Bound states of a waveguide link with two leads

← A ·
· B C
· · ↓

The lettered columns are 4 and 4 wide, and the rows, from the top, 3 and 3 high. Each arrow continues its row or column to infinity. With hard walls, bound the eigenvalues λₙ of −∇² below the continuum.

Bounds are rounded outwards (lower ones down, upper ones up).

The leads are 3 and 4 wide, so the continuum's edge is π²/16 = 0.6168503. Cutting off the leads and separating these pieces, with Neumann conditions on all sides that aren't entirely wall, can only lower any level that lies below the edge:

piece | size | hard on | levels/π²
AB | 4×6 | bottom, top | 0 + (1/6)² = 1/36; too high: (1/4)² + (1/6)² = 13/144
C | 4×3 | right, top | (1/8)² + (1/6)² = 25/576; too high: (3/8)² + (1/6)² = 97/576

With two values below 1/16, at most two levels lie there. Hard walls around AB give 13/144, too high to show binding.

Hersch's method gives each shared border its own number p, and adds p∫ψ² over that border to the energy on one side and −p∫ψ² on the other, which changes nothing in total. Each rectangle then separates into intervals with these Robin coefficients at their ends (∞ at walls, 0 at leads), and the lettered part's energy is at least the lowest rectangle's level. The table gives each interval's two coefficients and its ground state, with rounded constants and coordinates measured within the rectangle, and adds up the exact levels, each rounded down.

cell | x ends: ground state | y ends: ground state | level ≥
A | (0, ∞): cos(πx/8) | (0, ∞): cos(πy/6) | 0.154 + 0.274 = 0.428
B | (∞, 0): sin(πx/8) | (∞, 0): sin(πy/6) | 0.154 + 0.274 = 0.428
C | (0, ∞): cos(πx/8) | (0, ∞): cos(πy/6) | 0.154 + 0.274 = 0.428

The lowest is 0.428, which is below the edge and decides nothing.

Cut each lead off. A hard wall at the cut raises the levels. A Robin wall with the coefficient κ = √(t − ε), where t is that lead's threshold, can only lower any level that lies below the energy ε. With ε at the edge, finite elements (Lehmann–Goerisch from below, Ritz from above) bracket the count:

lead kept, in widths | Robin levels ≥ | hard levels ≤ | count | time
0 | 0.6355 | 0.7881 | 0 | 0.6 s
1/2 | 0.6380 | 0.7065 | 0 | 0.3 s
3/2 | 0.6274 | 0.6651 | 0 | 0.3 s

So no level lies below the edge.